Spin-3/2 Ising model on the simple cubic lattice, with J₁, J₂, h and D

The infinite simple cubic lattice consists of the integer points (x, y, z), with metric R² = x² + y² + z². Each site has a doubled spin S = ±1 or ±3, and H = Σ J SᵢSⱼ + Σ D Sᵢ² − Σ h Sᵢ, counting each pair once, with couplings labelled by symmetry class.

class | R² | example | pairs per site
1 | 1 | (0,0,0) to (1,0,0) | 3
2 | 2 | (0,0,0) to (1,1,0) | 6

Bound the ground-state energy per site, E₀, for (J₁, J₂, h, D) = (−10, 9, 299, 41), (5, 1, 20, 10), (12, 3, 319, 19), (3, 1, 2, 2), (2, 1, 22, 3), (3, 1, 49, 1) and (5, 1, 94, 7).

With spatial averages M = ⟨S⟩, Q = ⟨S²⟩ and C = ⟨SᵢSⱼ⟩, the energy per site is E = 3J₁C₁ + 6J₂C₂ − hM + DQ. An inequality that holds in every state of a small cluster can be averaged over all the cluster's symmetry images. That makes it a linear constraint on these moments in any configuration, periodic or not. Below, a, b, c, … are the values on a cluster's sites, in order, and brackets give the classes of their pairs. Each step adds a constraint that the last optimum violates, and minimizes E again. The steps were picked from a wider search, with the final certificate known.

For (−10, 9, 299, 41), E = −299M + 41Q − 30C₁ + 54C₂. Term by term, E ≥ −1612 at the moments (M, Q, C₁, C₂) = (3, 1, 9, −9).
On the site a (0,0,0), ⟨(a−2)²⟩ = 4 − 4M + Q ≥ 1, as the sum is odd, so L₁ = 3 − 4M + Q ≥ 0. It was −8 at the last optimum; now linear programming gives E ≥ −1284 at (3, 9, 9, −9).
On (0,0,0), (1,1,0) [in class 2], (a+b−3)² ≥ 1 gives L₂ = 4 − 6M + Q + C₂ ≥ 0. It was −14; now E ≥ −1759/3 at (2/3, 9, 9, −9).
On the sites of L₂, (a+b−1)² ≥ 1 gives L₃ = −2M + Q + C₂ ≥ 0. It was −4/3; now E ≥ −578 at (1, 9, 9, −7).
On the sites of L₂, −3a − 3b + ab ≥ −9 in all 4² states, so L₄ = 9 − 6M + C₂ ≥ 0. It was −4; now E ≥ −526 at (1, 5, 9, −3).
On (0,0,0), (1,0,0) [in class 1], (a−b+1)² ≥ 1 gives L₅ = Q − C₁ ≥ 0. It was −4; now E ≥ −406 at (1, 5, 5, −3).
On the tetrahedron a (0,0,0), b (1,0,0), c (0,1,0), d (0,0,1) [ab, ac, ad in class 1; bc, bd, cd in 2], ⟨(b+c+d−a−5)²⟩ = 25 − 20M + 4Q − 6C₁ + 6C₂ ≥ 1, so L₆ = 12 − 10M + 2Q − 3C₁ + 3C₂ ≥ 0. It was −12; now E ≥ −341 at (2, 5, 11/3, 3).
On the regular tetrahedron a (0,0,0), b (1,1,0), c (1,0,1), d (0,1,1) [all pairs in class 2], ⟨(a+b+c+d−9)²⟩ = 81 − 72M + 4Q + 12C₂ ≥ 1, so L₇ = 20 − 18M + Q + 3C₂ ≥ 0. It was −2; now E ≥ −653/2 at (5/2, 7, 19/3, 6).
The certificate is E + 653/2 = (55/4)L₁ + (9/4)L₄ + 10L₆ + (29/4)L₇, in which no term is negative. From above, a search of periodic cells suggests S = +1 at (0,0,0); otherwise S = +3, with periods (1,0,0), (0,2,0), (0,0,2) (4-site cell). Per cell SᵢSⱼ sums to 76 over 12 and 144 over 24 pairs, which matches the optimum, so E₀ = −653/2.
Relative to the ordering energy (a uniformly random configuration’s energy minus this one’s), 205 + 653/2 = 1063/2, the gap went 242%, 180%, 49%, 47%, 38%, 15%, 2.7%, 0, and dropping one constraint reopens it to 2.6% (L₁), 0.28% (L₄), 13% (L₆) or 2.7% (L₇). The simpler choice of S = +3 where z ≡ 0 mod 2; otherwise S = +1 (2-site cell) has moments (2, 5, 13/3, 11/3), so the certificate's nonzero term is L₄ = 2/3, and it lies (9/4)·(2/3) = 3/2 above the lower bound.

For (5, 1, 20, 10), E = −20M + 10Q + 15C₁ + 6C₂. With L₁ to L₇, E ≥ −139 at (1, 1, −9, 1).
On the sites of L₅, (a+b−1)² ≥ 1 gives L₈ = −2M + Q + C₁ ≥ 0. It was −10; now E ≥ −99 at (0, 9, −9, −9).
On (0,0,0), (1,0,0), (0,1,0) [ab, ac in 1; bc in 2], (3a+2b+2c−2)² ≥ 1 gives L₉ = 3 − 28M + 17Q + 24C₁ + 8C₂ ≥ 0. It was −132; now E ≥ −33/2 at (0, 9, −7/2, −9).
On the sites of L₉, (a+b+c−2)² ≥ 1 gives L₁₀ = 3 − 12M + 3Q + 4C₁ + 2C₂ ≥ 0. It was −2; now E ≥ −174/11 at (−3/11, 9, −42/11, −9).
On the sites of L₉, (a+b+c)² ≥ 1 gives L₁₁ = −1 + 3Q + 4C₁ + 2C₂ ≥ 0. It was −80/11; now E ≥ −32/3 at (1/3, 9, −16/3, −7/3).
On the square a (0,0,0), b (1,0,0), c (0,1,0), d (1,1,0) [ab, ac, bd, cd in 1; ad, bc in 2], ⟨(a+b+c+d−1)²⟩ = 1 − 8M + 4Q + 8C₁ + 4C₂ ≥ 1, so L₁₂ = −2M + Q + 2C₁ + C₂ ≥ 0. It was −14/3; now E ≥ 0 at (1/2, 1, 0, 0).
The certificate is E = (1/2)L₃ + 4L₈ + (11/2)L₁₂. Take S = −1 at (0,0,0); otherwise S = +1, with periods (1,1,1), (1,−1,1), (−1,1,1) (4-site cell). Per cell SᵢSⱼ sums to 0 over 12 and 0 over 24 pairs, which matches the optimum, so E₀ = 0.
Relative to the ordering energy, 50, the gap went 278%, 198%, 33%, 32%, 21%, 0, and dropping one constraint reopens it to 4.5% (L₈) or 21% (L₁₂). Dropping just L₃ costs nothing. For general couplings the multipliers are (36J₂ + 8D − 18J₁ − h)/12 on L₃, (8D − 36J₂ − h)/6 on L₈, (h − 2D)/6 on L₁₀ and (6J₁ + 12J₂ − h)/4 on L₁₂. Varying h alone, the proof holds for 20 ≤ h ≤ 26.

For (12, 3, 319, 19), E = −319M + 19Q + 36C₁ + 18C₂. With L₁ to L₁₂, E ≥ −732 at (3, 9, −3, 9).
On the sites of L₅, (a+b−3)² ≥ 1 gives L₁₃ = 4 − 6M + Q + C₁ ≥ 0. It was −8; now E ≥ −1352/3 at (5/3, 9, −3, 1).
On the sites of L₁₂, ⟨(a+b+c+d−9)²⟩ = 81 − 72M + 4Q + 8C₁ + 4C₂ ≥ 1, so L₁₄ = 20 − 18M + Q + 2C₁ + C₂ ≥ 0. It was −6; now E ≥ −2793/8 at (11/8, 4, 1/4, 1/4).
On the sites of L₁₂, ⟨(a+b+c+d−7)²⟩ = 49 − 56M + 4Q + 8C₁ + 4C₂ ≥ 1, so L₁₅ = 12 − 14M + Q + 2C₁ + C₂ ≥ 0. It was −5/2; now E ≥ −345 at (2, 5, 3, 5).
The certificate is E + 345 = L₁ + (63/4)L₁₄ + (9/4)L₁₅. Take S = +3 where y + z ≡ 0 mod 2; otherwise S = +1 (2-site cell). Per cell SᵢSⱼ sums to 22 over 6 and 44 over 12 pairs, and the moments are (2, 5, 11/3, 11/3), so E₀ = −345.
Relative to the ordering energy, 95 + 345 = 440, the gap went 88%, 24%, 0.94%, 0, and dropping one constraint reopens it to 0.23% (L₁), 14% (L₁₄) or 0.94% (L₁₅). The simpler choice of S = +3 everywhere has moments (3, 9, 9, 9), so the certificate's nonzero terms are L₁₄ = 2 and L₁₅ = 6, and it lies (63/4)·2 + (9/4)·6 = 45 above the lower bound.

For (3, 1, 2, 2), E = −2M + 2Q + 9C₁ + 6C₂. With L₁ to L₁₅, E ≥ −50 at (−2, 9, −2, −9).
On the sites of L₂, (a+b+1)² ≥ 1 gives L₁₆ = 2M + Q + C₂ ≥ 0. It was −4; now E ≥ −44 at (−2, 9, −4, −5).
On the sites of L₁₂, ⟨(a+b+c+d+1)²⟩ = 1 + 8M + 4Q + 8C₁ + 4C₂ ≥ 1, so L₁₇ = 2M + Q + 2C₁ + C₂ ≥ 0. It was −8; now E ≥ −36 at (0, 9, 0, −9).
On the sites of L₇, ⟨(a+b+c+d−1)²⟩ = 1 − 8M + 4Q + 12C₂ ≥ 1, so L₁₈ = −2M + Q + 3C₂ ≥ 0. It was −18; now E ≥ −27 at (0, 9, −3, −3).
The certificate is E + 27 = (5/2)L₁₂ + 2L₁₇ + (1/2)L₁₈ + 3(9 − Q). Take S = −3 where y + z ≡ 0 mod 2; otherwise S = +3 (2-site cell). Per cell SᵢSⱼ sums to −18 over 6 and −36 over 12 pairs, which matches the optimum, so E₀ = −27.
Relative to the ordering energy, 10 + 27 = 37, the gap went 62%, 46%, 24%, 0, and dropping one constraint reopens it to 20% (L₁₂), 43% (L₁₇) or 24% (L₁₈). As C₂ = −3 − (1/6)L₁₂ + (1/6)L₁₇ + (1/3)L₁₈ + (1/3)(9 − Q), any configuration within ε of E₀ has −3 − (1/15)ε ≤ C₂ ≤ −3 + (2/3)ε.

For (2, 1, 22, 3), E = −22M + 3Q + 6C₁ + 6C₂. With L₁ to L₁₈, E ≥ −23 at (1, 9, −7/3, −7/3).
On the sites of L₁₂, ⟨(a+b+c+d−3)²⟩ = 9 − 24M + 4Q + 8C₁ + 4C₂ ≥ 1, so L₁₉ = 2 − 6M + Q + 2C₁ + C₂ ≥ 0. It was −2; now E ≥ −69/4 at (9/8, 9, −1, −9/4).
On the regular tetrahedron a (0,0,0), b (1,1,0), c (1,0,1), d (0,1,1), add these lines, whose means follow the arrows:
  −3(a + b + c + d) → −12M
  ab + ac + ad + bc + bd + cd → 6C₂
Over 4⁴ states the least sum is −18, so L₂₀ = 3 − 2M + C₂ ≥ 0. It was −3/2; now E ≥ −14 at (1/2, 7, −2, −2).
The certificate is E + 14 = (1/2)L₁₂ + (5/2)L₁₉ + 3L₂₀. Take S = −3 at (0,0,0); S = −1 at (0,0,1); otherwise S = +3, with periods (1,1,1), (1,−1,1), (−1,1,1) (4-site cell). Per cell SᵢSⱼ sums to −24 over 12 and −48 over 24 pairs, which matches the optimum, so E₀ = −14.
Relative to the ordering energy, 15 + 14 = 29, the gap went 31%, 11%, 0, and dropping one constraint reopens it to 1.7% (L₁₂), 17% (L₁₉) or 11% (L₂₀). For general couplings the multipliers are (12J₁ + 12J₂ − h − 4D)/4 on L₁₂, (2D − 3J₁)/2 on L₁₈, (h + 4D − 6J₁ − 12J₂)/4 on L₁₉ and 3J₁ + 6J₂ − 3D on L₂₀. Varying h alone, the proof holds for 12 ≤ h ≤ 24. Below 12 the structure is beaten by S = −3 where y + z ≡ 0 mod 2; otherwise S = +3 (2-site cell), with moments (0, 9, −3, −3). Above 24 it is beaten by S = −3 at (0,0,0); S = +1 at (1,0,0); otherwise S = +3, with periods (1,1,1), (1,−1,1), (−1,1,1) (4-site cell), with moments (1, 7, −1, −1).

For (3, 1, 49, 1), E = −49M + Q + 9C₁ + 6C₂. With L₁ to L₂₀, E ≥ −275/4 at (5/4, 9, −3/2, −1/2).
On the sites of L₁₂, ⟨(a+b+c+d−5)²⟩ = 25 − 40M + 4Q + 8C₁ + 4C₂ ≥ 1, so L₂₁ = 6 − 10M + Q + 2C₁ + C₂ ≥ 0. It was −1; now E ≥ −129/2 at (3/2, 9, 0, 0).
The certificate is E + 129/2 = (1/4)L₄ + (5/4)L₂₀ + (9/2)L₂₁ + (7/2)(9 − Q). Take S = −3 at (0,0,0); otherwise S = +3, with periods (1,1,1), (1,−1,1), (−1,1,1) (4-site cell). Per cell SᵢSⱼ sums to 0 over 12 and 0 over 24 pairs, which matches the optimum, so E₀ = −129/2.
Relative to the ordering energy, 5 + 129/2 = 139/2, the gap went 6.1%, 0, and dropping one constraint reopens it to 2.7% (L₂₀) or 6.1% (L₂₁). Dropping just L₄ costs nothing. As C₁ = −L₄ + (1/2)L₂₀ + (1/2)L₂₁ + (1/2)(9 − Q), any configuration within ε of E₀ has −4ε ≤ C₁ ≤ (2/5)ε.

For (5, 1, 94, 7), E = −94M + 7Q + 15C₁ + 6C₂. With L₁ to L₂₁, E ≥ −90 at (3/2, 9, −4, 8).
On the sites of L₅, −3a − 3b + ab ≥ −9 in all 4² states, so L₂₂ = 9 − 6M + C₁ ≥ 0. It was −4; now E ≥ −82 at (3/2, 5, 0, 4).
On a cluster of 6 sites, optimized weights (not listed), checked on all 4⁶ states, give L₂₃ = 115 − 144M + 15Q + 24C₁ + 6C₂ ≥ 0. It was −2; now E ≥ −736/9 at (3/2, 47/9, 0, 34/9).
The certificate is E + 736/9 = (11/3)L₁₅ + (5/3)L₂₁ + (5/3)L₂₂ + (1/9)L₂₃. Take S = −1 at (0,0,0); S = +1 at (0,1,1); otherwise S = +3, with periods (1,0,1), (1,0,−1), (0,2,0) (4-site cell). Per cell SᵢSⱼ sums to 0 over 12 and 104 over 24 pairs, and the moments are (3/2, 5, 0, 13/3), so −736/9 ≤ E₀ ≤ −80. The gap, (11/3)·(1/3) + (5/3)·(1/3) = 16/9, comes from L₁₅ = 1/3 and L₂₁ = 1/3. The search did not close it.
Relative to the ordering energy, 35 + 80 = 115, the gap went 8.7%, 1.7%, 1.5%, and dropping one constraint widens it to 4.7% (L₁₅), 3.0% (L₂₁), 5.7% (L₂₂) or 1.7% (L₂₃). The simpler choice of S = +3 where y + z ≡ 0 mod 2; otherwise S = +1 (2-site cell) has moments (2, 5, 11/3, 11/3), so the certificate's nonzero terms are L₂₁ = 2, L₂₂ = 2/3 and L₂₃ = 12, and it lies (5/3)·2 + (5/3)·(2/3) + (1/9)·12 = 52/9 above the lower bound.

The searches whose results were kept took 1 s.